Local energies of the spin-(3/2, 1) Ising chain with single-ion anisotropy and a field along x

Each cell n ∈ ℤ has spins aₙ and bₙ of lengths 3/2 and 1 (ħ = 1), and

H = Σₙ [−aᶻₙbᶻₙ − bᶻₙaᶻₙ₊₁ + 0.5 [(aᶻₙ)² + (bᶻₙ)²] − 2 (aˣₙ + bˣₙ)].

Bound the ground-state energy per cell, e, by Barta's inequality with Jastrow functions.

Bounds are rounded outwards (lower ones down, upper ones and ⟨H⟩ up). Gaps come from the printed bounds.

No off-diagonal element in the z basis is positive. The ground state is then nonnegative, so for any ψ > 0, e is an average of the local energy Hψ/ψ per cell over configurations, and at least its minimum. For spins of length s and z component m, put ψ = φ Π √binomial(2s, s + m). A step from m to m ± 1 then contributes s ∓ m in place of a square root. A pattern lists the sites in the order a₁, b₁, a₂, … and repeats. In patterns, +, 0 and − are m = 1, 0 and −1. Single and double arrows are m = ±½ and ±3/2.

For φ = 1 the local energy is −6.375 on ⇑+, −3.875 on ⇑0, −0.375 on ⇑−, −5.375 on ↑+ and −4.875 on ↑0, and a search of all patterns finds nothing lower than −6.375.

For φ = Πₙ u^((aᶻₙ)²) v^((bᶻₙ)²), lowering aᶻₙ multiplies φ by u^(−2aᶻₙ + 1); lowering bᶻₙ, by v^(−2bᶻₙ + 1) (with the values before the move).

pattern | local energy | at u = 8/7, v = 9/8
⇑+ | −1.375 − 3u⁻² − 2v⁻¹ | −5.4497
⇑0 | 1.125 − 3u⁻² − 2v | −3.4219
⇑− | 4.625 − 3u⁻² − 2v⁻¹ | 0.5503
↑+ | −2.375 − 2v⁻¹ − u² | −5.4589002
↑0 | −1.875 − 2v − u² | −5.4311

Each piece of the local energy depends on at most two consecutive spins, so a configuration is a path through overlapping words, and the lowest is a cycle. The table shows a few, including the lowest from a search of them all, the pattern ↑+, so e ≥ −5.4590.

For φ = Πₙ u^((aᶻₙ)²) v^(2 (aᶻₙbᶻₙ + bᶻₙaᶻₙ₊₁)) w^((bᶻₙ)²), lowering aᶻₙ multiplies φ by u^(−2aᶻₙ + 1) v^(−2bᶻₙ₋₁ − 2bᶻₙ); lowering bᶻₙ, by v^(−2aᶻₙ − 2aᶻₙ₊₁) w^(−2bᶻₙ + 1).

pattern | local energy | at u = 15/16, v = 10/9, w = 22/23
⇑+ | −1.375 − 3u⁻²v⁻⁴ − 2v⁻⁶w⁻¹ | −4.7257
⇑0 | 1.125 − 3u⁻² − v⁻⁶w − v⁶w | −4.5965
⇑− | 4.625 − 3u⁻²v⁴ − 2v⁶w⁻¹ | −4.5119
↑+ | −0.375 − 2(v⁻⁴ + v⁻²w⁻¹) − u²v⁴ | −4.7204
↑0 | −1.875 − v⁻²w − v²w − u² | −4.7096

With words of three spins, the search finds no cycle below the pattern ⇑+, so e ≥ −4.7257.

A matrix-product state of bond dimension 16 gives e ≤ −4.5598. Each row below optimizes one factor for every product of z components of its type and of even degree. Distances count places in the order above. The factors printed above were simplified, so a row of the same type can do better. A gap is the distance to −4.5598 as a fraction of that bound's depth below the infinite-temperature energy of 23/24.

products | factors | e ≥ | gap | some lowest patterns | ⟨H⟩ in ψ | time
one site | 2 | −5.444 | 16% | ⇑+, ↑+, ↓0 | −4.158 | 0.01 s
pairs, distance ≤ 1 | 4 | −4.702 | 2.6% | ⇑+, ⇑−, ↑+ | −4.5544 | 0.01 s
pairs, distance ≤ 2 | 6 | −4.602 | 0.76% | ↑+, ↓0, ⇑+↑+ | −4.55928 | 0.03 s
pairs, distance ≤ 3 | 8 | −4.590 | 0.55% | ⇓+, ⇑+⇑−, ⇑+↑+ | not computed | 0.1 s
degree ≤ 4, distance ≤ 1 | 8 | −4.688 | 2.3% | ⇑+, ⇑0, ⇑− | −4.5548 | 0.03 s
degree ≤ 4, distance ≤ 2 | 20 | −4.586 | 0.47% | ⇑+, ↑+, ↑0 | −4.55950 | 0.8 s

So local energies and that state give −4.586 ≤ e ≤ −4.5598. The lower bound comes from the optimized factors of the row “degree ≤ 4, distance ≤ 2”, by a separate certificate that is not printed. For comparison, locally translation-invariant density matrices on four spins give e ≥ −4.5697 (0.2 s), a gap of 0.0099, which is 2.6 times narrower than the 0.0262 of local energies. Altogether, with those density matrices, −4.5697 ≤ e ≤ −4.5598.